Metropolis dynamics of an Ising chain with second-neighbour coupling

Each site of an infinite chain has a spin + or −. A configuration's weight has a factor 4 for each pair of equal neighbours and 2 for each equal pair at distance 2. Each site flips at the rate min(1, new weight/old weight). Bound the generator's gap Δ in equilibrium.

All bounds are rounded outwards (lower ones down, upper ones up). The percentage width comes from the printed bounds, as does the factor after “at least”, which is rounded down.

Minus the generator is H = Σhᵢ, where hᵢ flips site i (the dot), and is a projector times the sum g of its two rates:
context | + → − | − → + | g
++·++ | 1/64 | 1 | 65/64
++·+− −+·++ | 1/16 | 1 | 17/16
++·−+ +−·++ −+·+− | 1/4 | 1 | 5/4
++·−− +−·+− −+·−+ −−·++ | 1 | 1 | 2
+−·−+ −+·−− −−·+− | 1 | 1/4 | 5/4
+−·−− −−·−+ | 1 | 1/16 | 17/16
−−·−− | 1 | 1/64 | 65/64

Path coupling gives Δ ≥ κ if a one-site difference between two copies always heals faster, by κ, than it spreads. It spreads to a neighbour at the difference of that neighbour's two flip rates. The worst contexts, one for each net rate:
context | healing rate | spreading rates at offsets −2,−1,1,2 | net
+++−·++−+ | 5/4 | 3/4, 0, 3/4, 3/4 | −1
+−++·+++− | 65/64 | 3/4, 15/16, 15/64, 3/16 | −35/32
+++−·−−+− | 17/16 | 3/4, 0, 15/16, 3/4 | −11/8
++−−·−−+− | 65/64 | 0, 15/16, 15/16, 3/4 | −103/64
+−++·++−+ | 65/64 | 3/4, 15/16, 15/16, 3/4 | −151/64
So it fails.

On 2 free sites (in parentheses) between fixed ones, the slowest blocks of H are
++(++,+−,−+,−−)+− (and 3 more with this spectrum): [[5,−4,−1,0], [−64,80,0,−16], [−64,0,128,−64], [0,−64,−64,128]]/64, characteristic polynomial x(256x³ − 1364x² + 2069x − 910), eigenvalues 0, 0.791, 1.46, 3.08
++(++,+−,−+,−−)−+ (and 3 more with this spectrum): [[5,−4,−1,0], [−16,32,0,−16], [−16,0,32,−16], [0,−16,−4,20]]/16, characteristic polynomial x(x − 2)(64x² − 228x + 125), eigenvalues 0, (57 − √1249)/32, 2, (57 + √1249)/32
+−(++,+−,−+,−−)+− (and 1 more with this spectrum): [[2,−1,−1,0], [−4,8,0,−4], [−4,0,8,−4], [0,−1,−1,2]]/4, eigenvalues 0, 1/2, 2, 5/2
+−(++,+−,−+,−−)−+ (and 1 more with this spectrum): [[32,−16,−16,0], [−16,32,0,−16], [−16,0,32,−16], [0,−1,−1,2]]/16, characteristic polynomial x(x − 2)(8x² − 33x + 19), eigenvalues 0, (33 − √481)/16, 2, (33 + √481)/16

On 3 free sites, the slowest blocks of H are
+−(+++,++−,+−+,+−−,−++,−+−,−−+,−−−)+− (and 1 more with this spectrum): [[6,−1,−1,0,−4,0,0,0], [−16,48,0,−16,0,−16,0,0], [−16,0,48,−16,0,0,−16,0], [0,−16,−16,48,0,0,0,−16], [−16,0,0,0,36,−4,−16,0], [0,−16,0,0,−16,48,0,−16], [0,0,−4,0,−16,0,36,−16], [0,0,0,−1,0,−1,−4,6]]/16, characteristic polynomial x(8x − 11)(4x² − 21x + 23)(32x⁴ − 340x³ + 1183x² − 1439x + 309), eigenvalues 0, 0.270, 11/8, (21 − √73)/8, 2.21, …
+−(+++,++−,+−+,+−−,−++,−+−,−−+,−−−)−+ (and 1 more with this spectrum): [[48,−16,−16,0,−16,0,0,0], [−64,192,0,−64,0,−64,0,0], [−64,0,192,−64,0,0,−64,0], [0,−16,−16,96,0,0,0,−64], [−64,0,0,0,192,−64,−64,0], [0,−64,0,0,−64,192,0,−64], [0,0,−16,0,−16,0,96,−64], [0,0,0,−4,0,−1,−4,9]]/64, characteristic polynomial x(4x² − 18x + 17)(1024x⁵ − 11664x⁴ + 47428x³ − 83610x² + 61249x − 12960), eigenvalues 0, 0.345, 1.31, (9 − √13)/4, 1.83, …

The transfer matrix on ++, +−, −+, −− is [[8,1,0,0], [0,0,2,4], [4,2,0,0], [0,0,1,8]]. From (x² − 6x − 12)(x² − 10x + 12) = 0 its top eigenvalue is 5 + √13, with left vector (1, 0.1514, 0.1514, 1) and right (1, 0.6056, 0.6056, 1). Unrounded, these give P(+++) = 0.4258, P(++−) = 0.0322, P(+−+) = 0.0098, P(+−−) = 0.0322, P(−++) = 0.0322, P(−+−) = 0.0098, P(−−+) = 0.0322, P(−−−) = 0.4258.

Upper bounds. A test function Σₓe^(ikx)uₓ gives Δ ≤ f/S, its Dirichlet form over its variance, per site. Below, [w] is 1 where the string w occurs and 0 elsewhere. For u = spin at k = 0, f sums probability × rate × |change|² over one direction of each move that contributes: +(−→+)+ 0.00976 × 1 × 4; ++(−→+)− 0.0247 × 1 × 4; −+(−→+)−+ 0.000527 × 1 × 4; −+(−→+)−− 0.00696 × 1/4 × 4; +−(−→+)+ 0.00227 × 1 × 4; +−(−→+)−+ 0.00211 × 1/4 × 4; +−(−→+)−− 0.0279 × 1/16 × 4; −−(−→+)++ 0.0230 × 1 × 4; −−(−→+)+− 0.00696 × 1/4 × 4; −−(−→+)−+ 0.0279 × 1/16 × 4; −−(−→+)−− 0.368 × 1/64 × 4. S is the Fourier sum of the covariances at all distances, and both come from unrounded values. The best few distinct bounds from each length of string, with k the best multiple of π/2 or π/3 for each u:
u | mean | covariance at distance 0, 1, … | k | S | f | Δ ≤
spin | 0 | 1.00, 0.832, 0.742 | 0 | 15.1 | 0.294 | 0.0195
[++] | 0.458 | 0.248, 0.216, 0.186 | 0 | 3.81 | 0.0930 | 0.0245
[+−] | 0.0420 | 0.0402, −0.00176, 0.000505 | 0 | 0.02667 | 0.01952 | 0.732
[+++] | 0.426 | 0.244, 0.215, 0.187 | 0 | 3.750 | 0.1157 | 0.0309
[++−] | 0.0322 | 0.0312, −0.00104, −0.00104 | 0 | 0.01634 | 0.01081 | 0.662
[++++] | 0.396 | 0.239, 0.211, 0.185, 0.161 | 0 | 3.692 | 0.1456 | 0.0395
Optimizing u on 3, 4, 5, 7, 9 sites (4, 8, 16, 64, 256 parameters, 0.5 s) gives Δ ≤ 0.0194, 0.0193, 0.0192, 0.0191, 0.0191 at k = 0.

Lower bounds. Let εₘ be the least nonzero level of m consecutive terms with the worst fixed boundary. Terms more than 2 apart commute, so their products are ≥ 0, and ‖h‖ ≤ 2. Squaring the block and adding its translates, as Knabe did, then gives Δ ≥ (mεₘ − 2² × 2)/(m − 2), which no length below makes positive. More flexibly, a semidefinite program makes Σᵢⱼhᵢhⱼ/(m − |i − j|) − γΣhᵢ/m + Y⊗1 − 1⊗Y ≥ 0 on the block, where Y acts on the excited states of m − 1 terms, within each class of strings that they connect. Over all translates Y cancels and only distant products are missing, so H² ≥ γH and Δ ≥ γ.
m | largest matrix | εₘ ≥ | that boundary | unknowns in Y | γ | seconds
3 | 8 | 0.2702 | +−…+− | 96 | 0.00351 | 0.08
4 | 16 | 0.1892 | +−…+− | 448 | 0.0151 | 0.2
5 | 32 | 0.1455 | +−…+− | 1920 | 0.0173 | 2
6 | 64 | 0.1182 | +−…+− | 7936 | 0.0180 | 70
7 | 128 | 0.0995 | +−…+− | – | not run | 0.1
8 | 256 | 0.0861 | +−…+− | – | not run | 0.7

What mattered at m = 5. Each version of that inequality is limited by a worst block state (uncertified), whose products at distance 0, 1, … add up to about the best γ, in units of its energy. With Y = 0 it has 13, 22, 30, 22, 13% of its energy on successive terms (averaged over degenerate states), whereas Y forces equal shares.
version | % of its energy in the leading contexts | products by distance | γ
Y = 0 | ++·−−: 23, −−·++: 23, ++·−+: 6, +−·++: 6, the rest: 42 | 1.574, −1.505, −0.372, 0.006, 0.002 | none
no products beyond distance 2 | ++·−−: 20, −−·++: 20, ++·++: 9, −−·−−: 9, the rest: 42 | 1.4938, −1.0764, −0.4070 | 0.0103
full | ++·−−: 39, −−·++: 39, ++·+−: 2, +−·−−: 2, the rest: 18 | 1.8092, −1.5695, −0.2242, 0.0013, 0.0006 | 0.0173

So 0.0180 ≤ Δ ≤ 0.0191, a width of 5.8% of the upper bound. The level ε₈ exceeds Δ by a factor of at least 4.5.